Density-matrix conditions for a C₁₀H₁₀ hydrocarbon with one heptagon in the Pariser–Parr–Pople model

The molecule is C₁₀H₁₀, with the SMILES C=C1C=CC=CC(=C)C1=C. Its 10 carbons, numbered in that order, have one π orbital each, and the 10 bonds are 1–2–…–8, 9–10, 2–9 and 7–9. The Hamiltonian is H = −Σ tᵢⱼhᵢⱼ + U Σ nᵢ↑nᵢ↓ + Σ Vᵢⱼ(nᵢ − 1)(nⱼ − 1), where hᵢⱼ = Σσ (c†ᵢσ cⱼσ + h.c.) hops along a bond. The hopping tᵢⱼ is 2.2 eV on 2–3, 2–9, 4–5, 6–7 and 7–9, and 2.6 eV on the other bonds, with U = 11.26 eV. The geometry is idealized as flat, with bonds of 1.4 Å, regular rings and radial bonds from the rings. The last sum has each pair of atoms once. At r Å apart, Vᵢⱼ is Ohno's form U/√(1 + (Ur/14.4)²) rounded to 0.01 eV, which at the shortest distances gives 7.59 eV at 1.40 Å, 5.35 eV at 2.37 Å and 5.09 eV at 2.523 Å.

We bound E₀, the lowest energy of this finite lattice model with 10 π electrons and any spin, by minimizing ⟨H⟩ under conditions that every two-electron density matrix obeys. The dual solutions are verified in interval arithmetic.

Bounds are rounded outwards (lower ones down, upper ones up). Gaps, gains and their percentages come from the printed numbers.

The Hückel levels are −5.276, −3.709, −3.598, −1.525, −1.096, 0.984, 2.136, 2.487, 4.518 and 5.079 eV, so 10 free electrons close a shell below a gap of 2.080 eV. The best determinant found gives E₀ ≤ −20.2762 eV and a Lanczos vector of spin 0 over 63,504 determinants gives E₀ ≤ −21.8807 eV, a correlation energy of 1.6045 eV.

Averaged over spin rotations and the symmetry (1↔8, 2↔7, 3↔6, 4↔5), the one- and two-electron density matrices have 1358 distinct entries, which fix ⟨H⟩ and are tied by ⟨Σnᵢ⟩ = 10 and ⟨c†c(Σnᵢ − 10)⟩ = 0. Condition D asks for ⟨A†A⟩ ≥ 0 for every combination A of products cc, which gives blocks of 55 singlet and 45 triplet pairs. Alone, it lets all 45 electron pairs take the ground state of two electrons with the one-body terms divided by 9, after the products of charges are expanded. That energy is at least −7.2375 eV for a singlet and −7.1907 eV for a triplet, so E₀ ≥ 226.48 + 45×(−7.2375) = −99.2075 eV. This puts 4.88 electrons in one orbital.

Q does the same for c†c†, and G for c†c less a constant, with 100 charge and 100 spin operators. T1 and T2 ask for ⟨A†A + AA†⟩ ≥ 0 with A made of ccc or of c†cc, in which three-electron terms cancel. Here their terms lie on at most two atoms or on one of the 13 connected triples. Symmetry splits the blocks further.

conditions | largest block | seconds | E₀ ≥ | gap/correlation energy
DQ | 31 | 2.1 | −62.141 | 2509%
DG | 52 | 8.3 | −22.132 | 16%
DQG | 52 | 9.5 | −22.0965 | 13%
DQG + T1 | 59 | 12 | −22.0724 | 12%
DQG + T2 terms within a bond | 52 | 9.3 | −22.0965 | 13%
DQG + T2 terms on any two atoms | 144 | 14 | −22.0462 | 10%
DQG + T1 + T2 | 183 | 25 | −22.0009 | 7.5%

The optima found violate the missing conditions by these lowest eigenvalues, for A with a unit vector of coefficients over distinct products of spin orbitals.

optimum | Q (singlet, triplet) | G (charge, spin) | T1 (spin ½, 3/2) | T2 (spin ½, 3/2)
D | −2.8, −2.8 | −14, −20 | −2.6, −1.3 | −10, −10
DQ | imposed | −4.0, −1.4 | −0.50, −0.50 | −4.0, −1.4
DG | −0.032, −0.0063 | imposed | −0.010, −0.0027 | −0.013, −0.0060
DQG | imposed | imposed | −0.0035, −0.0015 | −0.0095, −0.0047
DQG + T1 | imposed | imposed | imposed | −0.0088, −0.0036

A most violated T2 operator at the DQG optimum has 0.3%, 91.8% and 7.9% of its weight on one, two and three atoms. Of the 0.0956 eV that T1 and T2 gain together, T1 alone brings 25% and T2 within bonds 0%. Taking one block out of DQG lowers its unrounded bound (in eV) by 33.020 for G's charge block, 0.290 for G's spin block, 0.023 for D's singlets, 0.023 for Q's singlets, 0.007 for D's triplets and 0.007 for Q's triplets. Some of the uncertified optimal moments compare with the symmetry-averaged trial state's as follows.

moment | DQ | DQG | all five | trial state
⟨n₁⟩ | 1.000 | 1.003 | 1.003 | 1.004
⟨n₃⟩ | 1.000 | 0.996 | 0.997 | 0.997
⟨n₄⟩ | 1.000 | 0.999 | 0.999 | 0.999
⟨n₉⟩ | 1.000 | 1.000 | 0.999 | 0.999
⟨n₁↑n₁↓⟩ | 0.000 | 0.157 | 0.161 | 0.165
⟨n₂↑n₂↓⟩ | 0.000 | 0.186 | 0.193 | 0.194
⟨n₃↑n₃↓⟩ | 0.000 | 0.171 | 0.177 | 0.179
⟨n₄↑n₄↓⟩ | 0.000 | 0.175 | 0.181 | 0.183
⟨n₉↑n₉↓⟩ | 0.000 | 0.186 | 0.192 | 0.193
⟨h₁₂⟩ | 0.000 | 1.637 | 1.651 | 1.681
⟨h₂₃⟩ | 0.000 | 0.682 | 0.669 | 0.641
⟨h₂₉⟩ | 0.000 | 0.618 | 0.615 | 0.590
⟨h₃₄⟩ | 0.000 | 1.621 | 1.640 | 1.665
⟨h₄₅⟩ | 0.000 | 0.752 | 0.734 | 0.706
⟨S₁·S₂⟩ | 0.000 | −0.397 | −0.394 | −0.400
⟨S₂·S₃⟩ | 0.000 | −0.091 | −0.076 | −0.065
⟨S₂·S₉⟩ | 0.000 | −0.068 | −0.061 | −0.052
⟨S₃·S₄⟩ | 0.000 | −0.388 | −0.386 | −0.391
natural occupation 4 | 1.000 | 1.891 | 1.893 | 1.907
natural occupation 5 | 1.000 | 1.852 | 1.857 | 1.880
natural occupation 6 | 1.000 | 0.158 | 0.149 | 0.127
natural occupation 7 | 1.000 | 0.079 | 0.077 | 0.071

As the electron number N varies, the first three rungs give these lower bounds.

N | best determinant | trial spin | E₀ ≤ | DQ | DG | DQG | last gap/correlation energy
8 | −18.890 | 0 | −19.861 | −41.446 | −20.671 | −20.477 | 63%
9 | −22.215 | 1/2 | −23.403 | −54.009 | −24.193 | −23.995 | 50%
10 | −20.2762 | 0 | −21.8807 | −62.141 | −22.132 | −22.0965 | 13%
11 | −10.979 | 1/2 | −12.227 | −42.646 | −13.159 | −12.828 | 48%
12 | 3.676 | 0 | 2.320 | −18.955 | 1.441 | 1.937 | 28%